A sum of squares for free fermions on an infinite chain of period three

The c are fermion operators, and n = c†c. The number of particles is free. H is the sum of h over all shifts of the site numbers by multiples of 3. Enclose the ground-state energy per cell, e₀, for
  (a) h = n₁ − (c†₁c₂ + c†₂c₃ + c†₃c₄ + h.c.)
  (b) h = n₂ + n₃ − (c†₁c₂ + c†₂c₃ + c†₃c₄ + h.c.)

Bounds are rounded outwards (lower ones down, upper ones up). Percentages come from the rounded numbers as printed.

(a) The aim is to write the energy as a constant plus squares A†A, whose means cannot be negative. H is unchanged by complex conjugation and shifts. Average the ground state over the group that these generate, and write ≃ between operators that then have equal means. Then h ≃ n₁ − 2c†₁c₂ − 2c†₂c₃ − 2c†₃c₄. Take
  A₁ = c₂ − 4c₃ + 8c₄ − 4c₅ + c₆
    A₁†A₁ = n₂ + 16n₃ + 64n₄ + 16n₅ + n₆ − (4c†₂c₃ − 8c†₂c₄ + 4c†₂c₅ − c†₂c₆ + 32c†₃c₄ − 16c†₃c₅ + 4c†₃c₆ + 32c†₄c₅ − 8c†₄c₆ + 4c†₅c₆ + h.c.) ≃ 64n₁ + 17n₂ + 17n₃ − 64c†₁c₂ + 16c†₁c₃ − 16c†₂c₃ + 16c†₂c₄ − 8c†₂c₅ + 2c†₂c₆ − 64c†₃c₄ + 32c†₃c₅ − 8c†₃c₆
  A₂ = 4c₂ − 5c₃ + 7c₅ − 6c₆
    A₂†A₂ = 16n₂ + 25n₃ + 49n₅ + 36n₆ − (20c†₂c₃ − 28c†₂c₅ + 24c†₂c₆ + 35c†₃c₅ − 30c†₃c₆ + 42c†₅c₆ + h.c.) ≃ 65n₂ + 61n₃ − 124c†₂c₃ + 56c†₂c₅ − 48c†₂c₆ − 70c†₃c₅ + 60c†₃c₆
  A₃ = 8c†₂ + 9c†₃ + 4c†₄ − 2c†₆
    A₃†A₃ = 165 − 64n₂ − 81n₃ − 16n₄ − 4n₆ − (72c†₂c₃ + 32c†₂c₄ − 16c†₂c₆ + 36c†₃c₄ − 18c†₃c₆ − 8c†₄c₆ + h.c.) ≃ 165 − 16n₁ − 64n₂ − 85n₃ + 16c†₁c₃ − 144c†₂c₃ − 64c†₂c₄ + 32c†₂c₆ − 72c†₃c₄ + 36c†₃c₆
  A₄ = c†₂ + 5c†₃ + 8c†₄ + 9c†₅ + 6c†₆
    A₄†A₄ = 207 − n₂ − 25n₃ − 64n₄ − 81n₅ − 36n₆ − (5c†₂c₃ + 8c†₂c₄ + 9c†₂c₅ + 6c†₂c₆ + 40c†₃c₄ + 45c†₃c₅ + 30c†₃c₆ + 72c†₄c₅ + 48c†₄c₆ + 54c†₅c₆ + h.c.) ≃ 207 − 64n₁ − 82n₂ − 61n₃ − 144c†₁c₂ − 96c†₁c₃ − 118c†₂c₃ − 16c†₂c₄ − 18c†₂c₅ − 12c†₂c₆ − 80c†₃c₄ − 90c†₃c₅ − 60c†₃c₆
Let W = 5A₁†A₁ + A₂†A₂ + A₃†A₃ + A₄†A₄, and compare it with the energy term by term:
operator | coefficient in W | in 240h
c†₁c₂ | 5·(−64) − 144 = −464 | −480
c†₂c₃ | 5·(−16) − 124 − 144 − 118 = −466 | −480
c†₃c₄ | 5·(−64) − 72 − 80 = −472 | −480
n₁ | 5·64 − 16 − 64 = 240 | 240
n₂ | 5·17 + 65 − 64 − 82 = 4 | 0
c†₂c₄ | 5·16 − 64 − 16 = 0 | 0
c†₂c₅ | 5·(−8) + 56 − 18 = −2 | 0
c†₂c₆ | 5·2 − 48 + 32 − 12 = −18 | 0
n₃ | 5·17 + 61 − 85 − 61 = 0 | 0
c†₃c₅ | 5·32 − 70 − 90 = 0 | 0
c†₃c₆ | 5·(−8) + 60 + 36 − 60 = −4 | 0
c†₁c₃ | 5·16 + 16 − 96 = 0 | 0
1 | 165 + 207 = 372 | 0
So 240h ≃ W − 372 − 4n₂ − 16c†₁c₂ − 14c†₂c₃ + 2c†₂c₅ + 18c†₂c₆ − 8c†₃c₄ + 4c†₃c₆. As ⟨W⟩ ≥ 0 and products of n's have means in [0, 1] and the other terms in [−½, ½], e₀ ≥ (−372 − 4 − 8 − 7 − 1 − 9 − 4 − 2)/240 = −407/240 ≥ −1.6959.

For an upper bound, take the state (unnormalized; a ket lists its sites' occupations, and its own creation operators stand in the order of those sites), repeated every three sites:
  3|100⟩ + 4|010⟩ + 2|001⟩ on sites 2, 3 and 4, with ⟨c†₂c₃⟩ = 12/29, ⟨c†₃c₄⟩ = 8/29, ⟨n₄⟩ = 4/29
The blocks are created one after another. Between two of them, hopping has mean 0, and densities are independent. This gives −2·(12/29) − 2·(8/29) = −40/29 from the hopping and 4/29 from the site terms. So ⟨h⟩ = −36/29 ≤ −1.2413.

Hence −1.6959 ≤ e₀ ≤ −1.2413, a gap of 33% of the energy that the trial state gains by hopping (1.379). A ring of 12 sites gives −1.527 (uncertified).

(b) Average as before. Then h ≃ n₂ + n₃ − 2c†₁c₂ − 2c†₂c₃ − 2c†₃c₄. Take
  A₁ = 10c₃ − 9c₄ + 6c₅ + 2c₆
    A₁†A₁ = 100n₃ + 81n₄ + 36n₅ + 4n₆ − (90c†₃c₄ − 60c†₃c₅ − 20c†₃c₆ + 54c†₄c₅ + 18c†₄c₆ − 12c†₅c₆ + h.c.) ≃ 81n₁ + 36n₂ + 104n₃ − 108c†₁c₂ − 36c†₁c₃ + 24c†₂c₃ − 180c†₃c₄ + 120c†₃c₅ + 40c†₃c₆
  A₂ = 2c₁ − 7c₂ + 6c₃
    A₂†A₂ = 4n₁ + 49n₂ + 36n₃ − (14c†₁c₂ − 12c†₁c₃ + 42c†₂c₃ + h.c.) ≃ 4n₁ + 49n₂ + 36n₃ − 28c†₁c₂ + 24c†₁c₃ − 84c†₂c₃
  A₃ = 6c†₃ + 7c†₄ + 5c†₅ + 2c†₆
    A₃†A₃ = 114 − 36n₃ − 49n₄ − 25n₅ − 4n₆ − (42c†₃c₄ + 30c†₃c₅ + 12c†₃c₆ + 35c†₄c₅ + 14c†₄c₆ + 10c†₅c₆ + h.c.) ≃ 114 − 49n₁ − 25n₂ − 40n₃ − 70c†₁c₂ − 28c†₁c₃ − 20c†₂c₃ − 84c†₃c₄ − 60c†₃c₅ − 24c†₃c₆
Let W = A₁†A₁ + 4A₂†A₂ + 2A₃†A₃:
operator | in W | in 180h
c†₁c₂ | −108 + 4·(−28) + 2·(−70) = −360 | −360
c†₂c₃ | 24 + 4·(−84) + 2·(−20) = −352 | −360
c†₃c₄ | −180 + 2·(−84) = −348 | −360
n₂ | 36 + 4·49 + 2·(−25) = 182 | 180
n₃ | 104 + 4·36 + 2·(−40) = 168 | 180
c†₃c₅ | 120 + 2·(−60) = 0 | 0
c†₃c₆ | 40 + 2·(−24) = −8 | 0
n₁ | 81 + 4·4 + 2·(−49) = −1 | 0
c†₁c₃ | −36 + 4·24 + 2·(−28) = 4 | 0
1 | 2·114 = 228 | 0
So 180h ≃ W − 228 + n₁ − 2n₂ + 12n₃ − 4c†₁c₃ − 8c†₂c₃ − 12c†₃c₄ + 8c†₃c₆. Thus e₀ ≥ (−228 − 2 − 2 − 4 − 6 − 4)/180 = −41/30 ≥ −1.3667.

For an upper bound, take the state, repeated every three sites:
  |100⟩ + 2|010⟩ + |001⟩ on sites 3, 4 and 5, with ⟨c†₄c₅⟩ = ⟨c†₃c₄⟩ = 1/3, ⟨n₅⟩ = ⟨n₃⟩ = 1/6
This gives −4·(1/3) = −4/3 from the hopping and 2·(1/6) = 1/3 from the site terms. So ⟨h⟩ = −1.

Hence −1.3667 ≤ e₀ ≤ −1, a gap of 28% of the energy that the trial state gains by hopping (1.333). A ring of 12 sites gives −1.122.